Is the CCSD density matrix that of any state? The chlorite ion (ClO₂⁻) with O1–Cl–O2 at 165°, (14e, 9o)

The model geometry is C2v, with these bond lengths in Å: each Cl–O 1.60. Angle: O1–Cl–O2 118°. From there the angle O1–Cl–O2 is set to 165°. H is the Coulomb Hamiltonian of 14 electrons in the 9 natural orbitals of a ¹A₁ CASSCF/def2-SVP solution, with 10 inner orbitals (6 a₁, 1 b₁, 3 b₂) kept full. This finite model is defined by its integrals in double precision, and its lower bounds say nothing about the continuum.

Orbitals (C2v labels; main atomic weights):
1 (b₁): π(Cl–O); Cl 3p 73%, O 2p 27%
2 (a₂): nonbonding π; O 2p 99%
3 (b₂): σ(Cl–O); O 2p 63%, Cl 3p 36%
4 (b₁): π*(Cl–O); O 2p 72%, Cl 3p 27%
5 (a₁): in-plane π(Cl–O); Cl 3p 62%, O 2p 29%
6 (a₁): σ*(Cl–O); O 2p 71%, Cl 3s 9%
7 (b₂): nonbonding; O 2p 95%
8 (a₁): in-plane π*(Cl–O); O 2p 73%, Cl 3p 22%
9 (b₂): σ*(Cl–O); Cl 3p 53%, O 2p 34%

The determinant Φ with occupations |222222200⟩ lies at −608.5987 hartree. E is H's lowest singlet eigenvalue, in millihartree (mEh) from there, and −E will be called the correlation energy. Which positivity conditions do the CCSD moments break, and does that take the CCSD energy below E?

Energy bounds are rounded outwards (lower ones down, upper ones up), and the Hartree–Fock, MP2, CCSD and CCSD(T) energies towards E. The bounds' gaps, and the percentages that follow, come from the printed numbers.

⟨H⟩ is linear in the one- and two-electron density matrices (the moments), so its minimum under conditions that every state obeys is a lower bound, here certified in interval arithmetic. The minimizing moments are called the optimum. With annihilators a, occupations n = a†a and their total N, ⟨B†B⟩ ≥ 0 for any linear combination B of monomials aa (D), a†a† (Q) or a†a (G). For aaa (T1) or a†aa (T2), the three-electron terms cancel in ⟨B†B + BB†⟩ ≥ 0. The moments are spin-invariant, and obey the sum rules ⟨X(N − 14)⟩ = ⟨XS_z⟩ = 0 for X = 1 or a†a.

Full CI (151 ¹A₁ functions) gives a state Ψ with the leading weights |222222200⟩ 0.849, |222222020⟩ 0.097, |222221111⟩ 0.021, |222022220⟩ 0.0060, |222220202⟩ 0.0051, |221212211⟩ 0.0049. Ψ proves E ≤ −146.245 and is numerically exact, so a lower bound's gap to that is its own slack. MP2, CCSD (iterated from the CISD amplitudes) and CCSD(T) are floating-point values for the same H, on the restricted Hartree–Fock solution that Φ relaxes to. Its HOMO–LUMO gap is 0.42 hartree. In mEh from Φ, it lies at −23.012, MP2 at −100.364, CCSD at −137.941 and CCSD(T) at −145.434.

The CCSD moments are symmetrized matrix elements between its left (Λ) and right states. They obey the sum rules and give its energy, but since the two states differ, squares need not be positive. Like the optima, they are uncertified. In this selection, n with no arrow counts both spins, and S is an orbital's spin.
rounded mean of | Ψ | CCSD | DQG+T1+T2 | DQG
n₁ | 2.000 | 2.000 | 2.000 | 2.000
n₂ | 1.999 | 1.999 | 1.999 | 1.998
n₃ | 1.988 | 1.991 | 1.988 | 1.982
n₄ | 1.987 | 1.994 | 1.985 | 1.982
n₅ | 1.982 | 1.989 | 1.981 | 1.979
n₆ | 1.958 | 1.969 | 1.956 | 1.948
n₇ | 1.773 | 1.796 | 1.773 | 1.763
n₈ | 0.258 | 0.222 | 0.262 | 0.285
n₉ | 0.054 | 0.041 | 0.056 | 0.065
a†₈↑a†₈↓a₇↓a₇↑ | −0.290 | −0.284 | −0.289 | −0.297
a†₉↑a†₉↓a₆↓a₆↑ | −0.078 | −0.075 | −0.080 | −0.094
a†₈↑a†₈↓a₄↓a₄↑ | −0.072 | −0.051 | −0.077 | −0.081
S₆·S₉ | −0.018 | −0.012 | −0.017 | −0.019
S₇·S₈ | −0.014 | −0.011 | −0.014 | −0.012

An eigenvalue is the least value of a condition's mean square over B with coefficients of norm 1. For the CCSD moments:
condition | eigenvalue | its operator B
D | −0.00017 | 0.99 a₉↓a₉↑ + …
Q | −0.00047 | 0.49 a†₆↑a†₇↓ + 0.49 a†₆↓a†₇↑ − 0.31 a†₇↑a†₈↓ − 0.31 a†₇↓a†₈↑ + 0.31 a†₆↑a†₉↓ + …
G | −0.0010 | 0.57 a†₆↑a₈↑ + 0.57 a†₆↓a₈↓ − 0.27 a†₅↑a₈↑ − 0.27 a†₅↓a₈↓ + 0.23 a†₇↑a₉↑ + …
T1 | −0.00074 | 0.62 a₉↑a₈↑a₆↓ − 0.53 a₉↑a₈↓a₆↑ − 0.39 a₈↓a₈↑a₇↑ + 0.29 a₉↑a₈↓a₅↑ − 0.16 a₉↓a₉↑a₇↑ + …
T2 | −0.0020 | 0.34 a†₆↑a₈↑a₇↑ + 0.33 a†₆↓a₈↓a₇↑ − 0.31 n₈↓a₇↑ − 0.30 n₈↑a₇↑ + 0.28 a†₇↓a₈↓a₈↑ + …

CCSD violates Q, for example on orbitals 7 [nonbonding] and 8 [in-plane π*(Cl–O)]. Take B₁ = a†₈↑a†₈↓ and B₂ = a†₇↑a†₇↓.
rounded mean of | Ψ | CCSD
B₁†B₁ = (1−n₈↑)(1−n₈↓) = 1 − n₈↑ − n₈↓ + n₈↑n₈↓ | 0.85652 | 0.87681
B₂†B₂ = (1−n₇↑)(1−n₇↓) = 1 − n₇↑ − n₇↓ + n₇↑n₇↓ | 0.09971 | 0.09202
B₁†B₂ = a₈↓a₈↑a†₇↑a†₇↓ = a†₇↑a†₇↓a₈↓a₈↑ | −0.28988 | −0.28446
In the last column the cross term's size exceeds the Cauchy–Schwarz limit √(0.87681×0.09202) = 0.28405. For B = B₁ + 3B₂, ⟨B†B⟩ = 0.87681 + 9×0.09202 − 6×0.28446 = −0.00177, against 0.01463 in Ψ.

CCSD violates G, for example on orbitals 5 [in-plane π(Cl–O)] and 6, 9 [σ*(Cl–O)]. Take B₁ = a†₉↑a₆↓, B₂ = a†₆↑a₉↓ and B₃ = a†₅↑a₉↓.
rounded mean of | Ψ | CCSD
B₁†B₁ = n₆↓(1−n₉↑) = n₆↓ − n₆↓n₉↑ | 0.95964 | 0.96963
B₂†B₂ = (1−n₆↑)n₉↓ = n₉↓ − n₆↑n₉↓ | 0.00765 | 0.00606
B₃†B₃ = (1−n₅↑)n₉↓ = n₉↓ − n₅↑n₉↓ | 0.00327 | 0.00199
B₁†B₂ = a†₆↓a₉↑a†₆↑a₉↓ = −a†₆↑a†₆↓a₉↓a₉↑ | 0.07771 | 0.07511
B₁†B₃ = a†₆↓a₉↑a†₅↑a₉↓ = −a†₅↑a†₆↓a₉↓a₉↑ | −0.00704 | −0.00317
B₂†B₃ = −n₉↓a†₅↑a₆↑ | −0.00029 | 0.00073
For B = B₁ − 12B₂ + 5B₃, the last column gives ⟨B†B⟩ = 0.96963 + 144×0.00606 + 25×0.00199 − 24×0.07511 − 10×0.00317 − 120×0.00073 = −0.02992, against 0.24235 in Ψ.

CCSD violates T1, for example on orbitals 5 [in-plane π(Cl–O)], 6 [σ*(Cl–O)], 7 [nonbonding], 8 [in-plane π*(Cl–O)] and 9 [σ*(Cl–O)]. Take B₁ = a₇↑a₆↑a₅↑, B₂ = a₉↑a₆↑a₅↑ and B₃ = a₉↑a₈↑a₅↑ (braces are anticommutators).
rounded mean of | Ψ | CCSD
{B₁†, B₁} = n₅↑n₆↑n₇↑ + (1−n₅↑)(1−n₆↑)(1−n₇↑) = 1 − n₅↑ − n₆↑ − n₇↑ + n₅↑n₆↑ + n₅↑n₇↑ + n₆↑n₇↑ | 0.86461 | 0.88023
{B₂†, B₂} = n₅↑n₆↑n₉↑ + (1−n₅↑)(1−n₆↑)(1−n₉↑) | 0.00588 | 0.00520
{B₃†, B₃} = n₅↑n₈↑n₉↑ + (1−n₅↑)(1−n₈↑)(1−n₉↑) | 0.00751 | 0.00329
{B₁†, B₂} = [n₅↑n₆↑ − (1−n₅↑)(1−n₆↑)]a†₇↑a₉↑ = −(1 − n₅↑ − n₆↑)a†₇↑a₉↑ | −0.00019 | 0.00241
{B₁†, B₃} = [n₅↑ + (1−n₅↑)]a†₆↑a†₇↑a₉↑a₈↑ = a†₆↑a†₇↑a₉↑a₈↑ | 0.05781 | 0.05413
{B₂†, B₃} = [n₅↑n₉↑ − (1−n₅↑)(1−n₉↑)]a†₆↑a₈↑ = −(1 − n₅↑ − n₉↑)a†₆↑a₈↑ | 0.00108 | 0.00106
For B = B₁ + 3B₂ − 15B₃, the last column gives ⟨B†B + BB†⟩ = 0.88023 + 9×0.00520 + 225×0.00329 + 6×0.00241 − 30×0.05413 − 90×0.00106 = −0.03756, against 0.77464 in Ψ.

CCSD violates T2, for example on orbitals 1 [π(Cl–O)], 7 [nonbonding] and 8 [in-plane π*(Cl–O)]. Take B₁ = a†₁↓a₈↓a₈↑ and B₂ = a†₁↓a₇↓a₇↑.
rounded mean of | Ψ | CCSD
{B₁†, B₁} = (1−n₁↓)n₈↑n₈↓ + n₁↓(1−n₈↑)(1−n₈↓) = n₁↓ − n₁↓n₈↑ − n₁↓n₈↓ + n₈↑n₈↓ | 0.85651 | 0.87676
{B₂†, B₂} = (1−n₁↓)n₇↑n₇↓ + n₁↓(1−n₇↑)(1−n₇↓) | 0.09981 | 0.09210
{B₁†, B₂} = [(1−n₁↓) + n₁↓]a†₈↑a†₈↓a₇↓a₇↑ = a†₈↑a†₈↓a₇↓a₇↑ | −0.28988 | −0.28446
In the last column the cross term's size exceeds the Cauchy–Schwarz limit √(0.87676×0.09210) = 0.28416. For B = B₁ + 3B₂, ⟨B†B + BB†⟩ = 0.87676 + 9×0.09210 − 6×0.28446 = −0.00110, against 0.01552 in Ψ.

The lower bounds L are:
conditions | L | gap over −E | seconds
DQ | −505.342 | 246% | 0.2
DQG | −154.624 | 5.7% | 0.4
DQG+T1 | −153.856 | 5.2% | 0.9
DQG+T1+T2 | −146.985 | 0.51% | 8.4
Each comes with an identity ⟨H⟩ − L = a sum of squares, which holds for any moments that obey the sum rules. Split by condition, the certificates found give, in mEh:
certificate | moments | D | Q | G | T1 | T2 | rounding | ⟨H⟩ − L
DQ | Ψ | 24.374 | 334.722 | – | – | – | 0.001 | 359.097
DQ | CCSD | 21.306 | 346.094 | – | – | – | 0.001 | 367.401
DQG | Ψ | 0.296 | 2.556 | 5.527 | – | – | 0.000 | 8.379
DQG | CCSD | 0.286 | 4.091 | 12.306 | – | – | 0.000 | 16.683
DQG+T1 | Ψ | 0.000 | 2.188 | 4.946 | 0.476 | – | 0.001 | 7.611
DQG+T1 | CCSD | 0.000 | 3.548 | 11.831 | 0.535 | – | 0.001 | 15.915
DQG+T1+T2 | Ψ | 0.000 | 0.051 | 0.038 | 0.000 | 0.650 | 0.001 | 0.740
DQG+T1+T2 | CCSD | 0.000 | 0.385 | 0.125 | 0.000 | 8.534 | 0.000 | 9.044

CCSD is at least 8.304 mEh above E (about 5.7% of −E), although no state has its moments. CCSD(T) is at least 0.811 mEh above E (about 0.55% of −E). MP2 is at least 45.881 mEh above E (about 31% of −E).